A lower bound worked in full for nitryl chloride (NO₂Cl) with N–O1 at 2.4 Å, (4e, 4o)

The model geometry is planar C2v, with these bond lengths in Å: N–Cl 1.88; each N–O 1.18. Angle: O1–N–O2 133°. From there N–O1 is set to 2.4 Å, the pieces moving rigidly. H is the Coulomb Hamiltonian of 4 electrons in the 4 natural orbitals of a ¹A′ CASSCF/cc-pVDZ solution, with 18 inner orbitals (15 a′, 3 a″) kept full.

Orbitals (Cs labels; main atomic weights):
1 (a′): mixed; O1 2p 52%, O2 2p 23%
2 (a″): mixed π; O1 2p 52%, N 2p 34%
3 (a″): π*(N–O); O1 2p 48%, N 2p 36%
4 (a′): σ*(N–O1); O1 2p 48%, O2 2p 19%, Cl 3p 18%

With E_pq = Σ_σ a†_pσ a_qσ, and leaving out the constant energy of the nuclei and inner orbitals, H = Σ h_pq E_pq + ½ Σ (pq|rs)(E_pq E_rs − δ_qr E_ps). The integrals below, rounded to whole millihartrees (mEh), define this finite model, whose lower bounds say nothing about the continuum. Those not related to them by permutation symmetry are zero.
h₁₁ = −1537, h₂₂ = −1523, h₃₃ = −1499, h₄₄ = −1494, h₁₄ = −268, h₂₃ = −259
(11|11) = 403, (22|22) = 449, (33|33) = 456, (44|44) = 416, (11|22) = 384, (11|33) = 384, (11|44) = 408, (22|33) = 452, (22|44) = 393, (33|44) = 393
(12|12) = 15, (13|13) = 14, (14|14) = 224, (23|23) = 254, (24|24) = 17, (34|34) = 17
(11|14) = 97, (11|23) = 73, (12|13) = 6, (12|24) = 6, (12|34) = 16, (13|24) = 15, (13|34) = 5, (14|22) = 92, (14|23) = 196, (14|33) = 85, (14|44) = 102, (22|23) = 66, (23|33) = 55, (23|44) = 74, (24|34) = 4

Enclose its lowest singlet energy E by a trial state and a certificate short enough to check.

Energy bounds are rounded outwards (lower ones down, upper ones up), and floors on eigenvalues and the certificate's constant are rounded down. Gaps come from the printed energies.

The determinant Φ with occupations |2200⟩ has E₀ = 2h₁₁ + 2h₂₂ + (11|11) + (22|22) + 4(11|22) − 2(12|12) = −3762. These orthogonal functions have its spin:
E₄₂²Φ/2, with coupling to Φ (24|24) = 17, lies −2h₂₂ + 2h₄₄ − (22|22) + (44|44) − 4(11|22) + 4(11|44) + 2(12|12) − 2(14|14) = −297 above it
E₃₂E₄₁Φ, with squared norm 4 and coupling to Φ −2(13|24) + 4(14|23) = 754
E₃₁²E₄₂²Φ/4, with coupling to Φ 0
E₃₂²Φ/2, with coupling to Φ (23|23) = 254
E₄₁²Φ/2, with coupling to Φ (14|14) = 224
On Φ and these, H − E₀ has the lower triangle [0; 17, −297; 754, −62, 2278; 0, 14, 754, 186; 254, 17, 752, 224, 57; 224, 15, 752, 254, 0, 131]. The coefficients 1, −0.02, −0.02, 0.67, −0.86, −0.72 give E ≤ −3762 − 1071.2102/2.7089 ≤ −4157.44. Full CI, which is numerically exact, gives E ≤ −4185.662, so the correlation energy E₀ − E is 423.662 mEh.

On 4 electrons, H is a sum over pairs of K = (h + h′)/3 + v, where h and h′ act on the pair's two electrons and v is their repulsion. A singlet has on average 3 singlet and 3 triplet pairs. Each costs at least K's lowest eigenvalue for its spin (the D condition). The normalized pair 11 has 2×(−1537)/3 + 403 = −621.7, and 12 has (−1537 − 1523)/3 + 384 ± 15. Here are K's blocks, as rounded lower triangles, each with a floor on its eigenvalues that was proved by exact elimination.
Singlet 11, 14, 22, 23, 33, 44: [−621.7; 10.8, −378.3; 15.0, 8.5, −566.3; 8.5, 31.0, −28.8, −301.3; 14.0, 7.1, 254.0, −44.3, −543.3; 224.0, 17.9, 17.0, 5.7, 17.0, −580.0] ≥ −825.9
Singlet 12, 13, 24, 34: [−621.0; −7.3, −614.0; 8.7, 212.0, −595.7; 211.0, 0.7, −8.3, −587.7] ≥ −829.2
Triplet 12, 13, 24, 34: [−651.0; −19.3, −642.0; 3.3, −180.0, −629.7; −181.0, 9.3, −16.3, −621.7] ≥ −828.7
Triplet 14, 23: [−826.3; 1.0, −809.3] ≥ −826.4
So E ≥ −3×829.2 − 3×828.7 = −4973.7, a gap of 186% of the correlation energy.

Holes give the Q condition. The full shell has the Fock elements F₁₁ = −1537 + 403 + 2×384 − 15 + 2×384 − 14 + 2×408 − 224 = 965, F₂₂ = −1523 + 449 + 2×384 − 15 + 2×452 − 254 + 2×393 − 17 = 1098, F₃₃ = −1499 + 456 + 2×384 − 14 + 2×452 − 254 + 2×393 − 17 = 1130, F₄₄ = −1494 + 416 + 2×408 − 224 + 2×393 − 17 + 2×393 − 17 = 1052, F₁₄ = 274 and F₂₃ = 146, and the energy tr(h + F) = −1808. Its 4 holes have −F for h and the same repulsion, and form 3 singlet and 3 triplet pairs.
Singlet 11, 14, 22, 23, 33, 44: [−240.3; 8.0, −40.3; 15.0, 8.5, −283.0; 8.5, 31.0, 24.5, −36.7; 14.0, 7.1, 254.0, 9.0, −297.3; 224.0, 15.1, 17.0, 5.7, 17.0, −285.3] ≥ −544.5
Singlet 12, 13, 24, 34: [−288.7; 30.3, −300.3; 6.7, 212.0, −306.7; 211.0, −1.3, 29.3, −317.3] ≥ −542.3
Triplet 12, 13, 24, 34: [−318.7; 18.3, −328.3; 5.3, −180.0, −340.7; −181.0, 11.3, 21.3, −351.3] ≥ −544.1
Triplet 14, 23: [−488.3; 1.0, −544.7] ≥ −544.8
So E ≥ −1808 − 3×544.5 − 3×544.8 = −5075.9, a gap of 210%.

Subtracting squares first does better. Let γ_pq = ⟨E_pq⟩ and Γ_pq,rs = Σ_στ ⟨a†_pσ a†_qτ a_sτ a_rσ⟩ = Γ_qp,sr = Γ_rs,pq in a real state, so that ⟨H⟩ = Σ h_pq γ_pq + ½ Σ (pr|qs) Γ_pq,rs. ‖B‖² is ⟨B†B⟩ summed over any spin components, and P†_pq = a†_p↑a†_q↓ + a†_q↑a†_p↓ (one term if p = q).
s₁ = ‖E₁₄ + 0.83E₂₃ + 0.82E₄₁ + 0.74E₃₂‖² = 0.6724γ₁₁ + 0.5476γ₂₂ + 0.6889γ₃₃ + γ₄₄ + 1.6724Γ₁₄,₄₁ + 1.2365Γ₂₃,₃₂ + 1.64Γ₁₁,₄₄ + 2.8412Γ₁₂,₄₃ + 2.8736Γ₁₃,₄₂ + 1.2284Γ₂₂,₃₃
s₂ = ‖P†₂₂ + 0.87P†₂₃ + 0.83P†₃₃‖² = 3.2027 − 1.7569γ₂₂ − 1.4458γ₃₃ − 3.1842γ₂₃ + 0.5Γ₂₂,₂₂ + 0.7569Γ₂₃,₂₃ + 0.7569Γ₂₃,₃₂ + 0.34445Γ₃₃,₃₃ + 1.74Γ₂₂,₂₃ + 0.83Γ₂₂,₃₃ + 1.4442Γ₂₃,₃₃
s₃ = ‖E₁₃ + 0.82E₁₂ + 0.82E₄₃ + 0.37E₄₂‖² = 0.8093γ₂₂ + 1.6724γ₃₃ + 2.2468γ₂₃ + 0.6724Γ₁₂,₂₁ + Γ₁₃,₃₁ + 0.1369Γ₂₄,₄₂ + 0.6724Γ₃₄,₄₃ + 0.6068Γ₁₂,₂₄ + 1.64Γ₁₂,₃₁ + 0.74Γ₁₂,₃₄ + 1.3448Γ₁₃,₂₄ + 1.64Γ₁₃,₃₄ + 0.6068Γ₂₄,₄₃
s₄ = ‖E₁₂ − 0.78E₁₃ − 0.19E₄₂ + 0.03E₄₃‖² = 1.0361γ₂₂ + 0.6093γ₃₃ − 1.5714γ₂₃ + Γ₁₂,₂₁ + 0.6084Γ₁₃,₃₁ + 0.0361Γ₂₄,₄₂ + 0.0009Γ₃₄,₄₃ − 0.38Γ₁₂,₂₄ − 1.56Γ₁₂,₃₁ + 0.2964Γ₁₂,₃₄ + 0.06Γ₁₃,₂₄ − 0.0468Γ₁₃,₃₄ − 0.0114Γ₂₄,₄₃

In ⟨H⟩ − 129.5s₁ − 28.2s₂ − 10s₃ − s₄, these coefficients change:
constant: −3.2027×28.2 ≥ −90.32
γ₁₁: −1537 − 0.6724×129.5 ≈ −1624.08
γ₂₂: −1523 − 0.5476×129.5 + 1.7569×28.2 − 0.8093×10 − 1.0361×1 ≈ −1553.5
γ₃₃: −1499 − 0.6889×129.5 + 1.4458×28.2 − 1.6724×10 − 0.6093×1 ≈ −1564.77
γ₄₄: −1494 − 129.5 = −1623.5
γ₂₃: −518 + 3.1842×28.2 − 2.2468×10 + 1.5714×1 ≈ −449.1
Γ₁₂,₂₁: 15 − 0.6724×10 − 1 ≈ 7.28
Γ₁₃,₃₁: 14 − 10 − 0.6084×1 ≈ 3.39
Γ₁₄,₄₁: 224 − 1.6724×129.5 ≈ 7.42
Γ₂₂,₂₂: 224.5 − 0.5×28.2 = 210.4
Γ₂₃,₂₃: 452 − 0.7569×28.2 ≈ 430.66
Γ₂₃,₃₂: 254 − 1.2365×129.5 − 0.7569×28.2 ≈ 72.53
Γ₂₄,₄₂: 17 − 0.1369×10 − 0.0361×1 ≈ 15.59
Γ₃₃,₃₃: 228 − 0.34445×28.2 ≈ 218.29
Γ₃₄,₄₃: 17 − 0.6724×10 − 0.0009×1 ≈ 10.28
Γ₁₁,₄₄: 224 − 1.64×129.5 = 11.62
Γ₁₂,₂₄: 12 − 0.6068×10 + 0.38×1 ≈ 6.31
Γ₁₂,₃₁: 12 − 1.64×10 + 1.56×1 = −2.84
Γ₁₂,₃₄: 30 − 0.74×10 − 0.2964×1 ≈ 22.3
Γ₁₂,₄₃: 392 − 2.8412×129.5 ≈ 24.06
Γ₁₃,₂₄: 32 − 1.3448×10 − 0.06×1 ≈ 18.49
Γ₁₃,₃₄: 10 − 1.64×10 + 0.0468×1 ≈ −6.35
Γ₁₃,₄₂: 392 − 2.8736×129.5 ≈ 19.87
Γ₂₂,₂₃: 132 − 1.74×28.2 ≈ 82.93
Γ₂₂,₃₃: 254 − 1.2284×129.5 − 0.83×28.2 ≈ 71.52
Γ₂₃,₃₃: 110 − 1.4442×28.2 ≈ 69.27
Γ₂₄,₄₃: 8 − 0.6068×10 + 0.0114×1 ≈ 1.94
Sharing each, unrounded, among its equal moments gives new integrals, and a new K.
Singlet 11, 14, 22, 23, 33, 44: [−679.72; 10.84, −667.10; 15.00, 8.49, −614.87; 8.49, 31.00, −47.21, −536.24; 14.00, 7.07, 71.52, −56.87, −606.61; 11.62, 17.91, 17.00, 5.66, 17.00, −666.33] ≥ −687.83
Singlet 12, 13, 24, 34: [−667.92; −3.27, −675.56; 5.82, 19.18, −650.40; 23.18, −7.51, 0.12, −659.48] ≥ −687.80
Triplet 12, 13, 24, 34: [−682.47; −0.43, −682.34; 0.49, −0.69, −681.59; −0.88, 1.16, −1.82, −680.03] ≥ −682.86
Triplet 14, 23: [−681.95; 1.00, −681.30] ≥ −682.68
So E ≥ −90.32 − 3×687.83 − 3×682.86 = −4202.39, a gap of 3.9%, and with the short trial state −4202.39 ≤ E ≤ −4157.44.

What each square buys, with the weights optimized afresh each time:
square | E ≥ with those up to it | E ≥ with all but it
s₁ | −4296.5 | −4967
s₂ | −4237.5 | −4292.0
s₃ | −4203.4 | −4237.5
s₄ | −4202.3 | −4203.4

A semidefinite program over all squares of aa, a†a† and a†a (DQG) certifies −4187.187 (a gap of 0.36%, in 0.06 s). Adding T1 and T2′, the sums of two squares of cubic operators whose three-electron terms cancel, gives −4185.713 (a gap of 0.012%, in 0.2 s).